The third S° level of four bosons on a centre of charge 4, by projecting the repulsion

Four identical spinless bosons of unit mass and charge −1 move around a fixed charge Z = 4. In the continuum and in atomic units, H = Σᵢ(pᵢ²/2 − 4/rᵢ) + Σᵢ<ⱼ 1/rᵢⱼ. The sector S° has L = 0 and odd parity, with multiplets at E₁ ≤ E₂ ≤ …. Enclose E₃.

Bounds and ranges are rounded outwards (lower ends down, upper ends up), with the blocks' levels rounded down. The shares kept and each step's gap come from the printed numbers.

Without repulsion the orbitals lie at −8/n², and S° begins with 1s2p3p4p and 1s2p3d4d at −11.389; 1s2p3p5p and 1s2p3d5d at −11.209. So E₃ ≥ −11.209. As Z → ∞ the third level becomes 95.5% 1s2p3p5p and 4.5% 1s2p3d5d. The hydrogenic Slater integrals of 1s2p3p5p, in units of Z, are F⁰ = 59/243, G¹ = 112/2187 for 1s2p; F⁰ = 1783/16384, G¹ = 891/65536 for 1s3p; F⁰ = 0.03949, G¹ = 0.002787 for 1s5p; F⁰ = 36697/390625, F² = 2022/78125, G⁰ = 96768/9765625, G² = 110592/9765625 for 2p3p; F⁰ = 0.03648, F² = 0.004795, G⁰ = 0.001446, G² = 0.001906 for 2p5p; F⁰ = 0.03256, F² = 0.007868, G⁰ = 0.001575, G² = 0.002081 for 3p5p.

For a projector P on pair functions, Cauchy–Schwarz gives 1/r₁₂ ≥ P(P r₁₂ P)⁻¹P (Bazley). With a single function this replaces ⟨1/r₁₂⟩ by 1/⟨r₁₂⟩. At Z = 4 the six pairs of 1s2p3p5p S° are:
pair | number | ⟨1/r₁₂⟩ | ⟨r₁₂⟩ | share kept
1s2p P° | 1 | F⁰ + G¹/3 = 1.039 | 1.277 | 75%
1s3p P° | 1 | F⁰ + G¹/3 = 0.4534 | 3.146 | 70%
1s5p P° | 1 | F⁰ + G¹/3 = 0.1617 | 9.134 | 68%
2p3p Pᵉ | 1 | F⁰ − F²/5 − G⁰ + G²/5 = 0.3245 | 3.447 | 89%
2p5p Pᵉ | 1 | F⁰ − F²/5 − G⁰ + G²/5 = 0.1378 | 9.238 | 79%
3p5p Pᵉ | 1 | F⁰ − F²/5 − G⁰ + G²/5 = 0.1193 | 9.740 | 86%
Summed over pairs, that keeps 1.71 of a repulsion of 2.24. With 1s2p3d5d mixed in, the first-order repulsion is 0.55824Z = 2.23.

Let P cover all pairs from 1s, 2p–5p, 3d–5d, so that a boson outside this set feels no repulsion. Lower all omitted orbitals of each l to the first of them, written for instance ≥4f (Fox). This comparison Hamiltonian splits into blocks. The inner block, with all four in the set, has 112 states, starting at −9.526, −9.456 and −9.285. The others have infinitely degenerate levels. Here are the lowest few, one for each symmetry of the core, which is named by its largest component:
1s2p P° + ≥4f, ≥4f: −9.187 − 8/16 − 8/16 ≥ −10.187
1s2p3p Pᵉ + ≥6p: −9.475 − 8/36 ≥ −9.698
1s2p3d D° + ≥6d: −9.436 − 8/36 ≥ −9.659
1s + ≥4f, ≥4f, ≥4f: −8.000 − 8/16 − 8/16 − 8/16 ≥ −9.500
The first undercuts −9.285, so E₃ ≥ −10.187.

Next we add hydrogenic shells or compact orbitals r^(l+j) exp(−3.2r), j = 0, 1, …, whose one-boson levels are also replaced by lower bounds. Compact (1,1) means one s and one p in all. At each step E₃ lies above the lesser of the two block columns, and below full CI in the same orbitals, all verified in interval arithmetic. Gaps are relative to 1.805, the best CI energy's rise above −11.209, and times leave out the integrals and the other moves.
step | added | states | inner block's third level | lowest other block | CI | gap | seconds | other moves tried, and their gaps
1 | 1s, 2p–5p, 3d–5d | 112 | −9.285 | P° + ≥4f, ≥4f at −10.187 | −8.954 | 68% | 0.2 | –
2 | 6p–7p, 6d, 4f–5f, 5g | 1330 | −9.470 | P° + ≥6f, ≥6f at −9.630 | −9.368 | 15% | 0.6 | –
3 | 8p–9p, 7d–8d, 6f, 6g, 6h | 7505 | −9.489 | Pᵉ + ≥10p at −9.551 | −9.378 | 9.6% | 1.6 | –
4 | compact (1,1) | 9134 | −9.453 | Pᵉ + ≥10p at −9.514 | −9.394 | 6.6% | 4.2 | 10p–11p, 9d: 8.1%
5 | 10p–11p, 9d | 15062 | −9.454 | Pᵉ + ≥12p at −9.490 | −9.397 | 5.2% | 7.4 | –
6 | compact (2,2,1) | 21546 | −9.423 | Pᵉ + ≥12p at −9.459 | −9.403 | 3.1% | 9.2 | 12p: 4.7%
7 | 12p, 10d, 7f, 7g, 7h | 43940 | −9.423 | P° + ≥7i, ≥7i at −9.452 | −9.404 | 2.7% | 26 | –
8 | compact (3,3,2,1) | 66716 | −9.417 | P° + ≥7i, ≥7i at −9.448 | −9.404 | 2.4% | 38 | –
Step 2 moves the limiting block's ≥4f to ≥6f for two bosons, worth 8(1/16 − 1/36 + 1/16 − 1/36) = 0.556, and the bound, now set by P° + ≥6f, ≥6f, gains 0.557. Step 3 moves the limiting block's ≥6f to ≥7f for two bosons, worth 8(1/36 − 1/49 + 1/36 − 1/49) = 0.118, and the bound, now set by Pᵉ + ≥10p, gains 0.079. The block P° + ≥7i, ≥7i still limits the last step. Further shells weren't added, within the limits set on the ladder. Thus −9.448 ≤ E₃ ≤ −9.404, from step 8.

These diagnostics are uncertified, and use unrounded values. The last CI state's repulsion of 1.31 comes mainly from the pair symmetries below. The fourth column is the share that the projection misses in each step's own CI state. The last is how far the third inner level, whichever state that then is, falls if this symmetry's repulsion is dropped.
symmetry | pairs | repulsion | missed at steps 1–8 | fall
P° | 2.93 | 1.02 | 9.1%, 8.9%, 9.0%, 3.5%, 3.4%, 1.5%, 1.5%, 1.0% | 1.24
Pᵉ | 2.93 | 0.260 | 7.9%, 1.2%, 0.26%, 0.45%, 0.37%, 0.20%, 0.19%, 0.077% | 0.328
D | 0.07 | 0.0133 | 17%, 1.1%, 0.84%, 0.71%, 0.98%, 0.33%, 0.32%, 0.076% | 0.342
D° | 0.07 | 0.0113 | 11%, 0.65%, 0.48%, 0.45%, 0.46%, 0.38%, 0.34%, 0.20% | 0.266
In all 0.011 is missed, 98% of it in P° pairs, against a last gap of 0.044 that includes a drop of 0.031 to the block P° + ≥7i, ≥7i. Traces aside, the CI state (in brackets, the inner block's) has 1.000 (1.000) s, 2.931 (2.950) p and 0.069 (0.050) d bosons, and in unscreened orbitals it includes 22% (23%) 1s2p3p9p, 18% (18%) 1s2p4p9p, 11% (11%) 1s2p3p10p and 8.4% (8.3%) 1s2p4p10p.

Only a core of unnatural parity couples with a free boson to S°. The S° continuum starts at the lowest Pᵉ level of three bosons, which a separate calculation puts in [−9.386, −9.385]. So E₃ is bound by 0.018 to 0.063. Step 8's other eigenvalues put E₁ in [−9.458, −9.444] and E₂ in [−9.448, −9.416]. With the inner block's next level in place of its third, the best step gives only E₄ ≥ −9.448, which proves no gap above E₃.

Beyond first order, Δ = E₃ + (1261/1800)Z² − 0.55824Z lies in [−0.473, −0.428]. Projection and CI at other charges give:
Z = 6 (1s, 2p–8p, 3d–8d, 4f–5f, 5g + 25 compact): E₃ in [−22.327, −22.312], Δ in [−0.457, −0.441]
Z = 10 (1s, 2p–6p, 3d–6d, 4f + 25 compact): E₃ in [−64.951, −64.916], Δ in [−0.478, −0.442]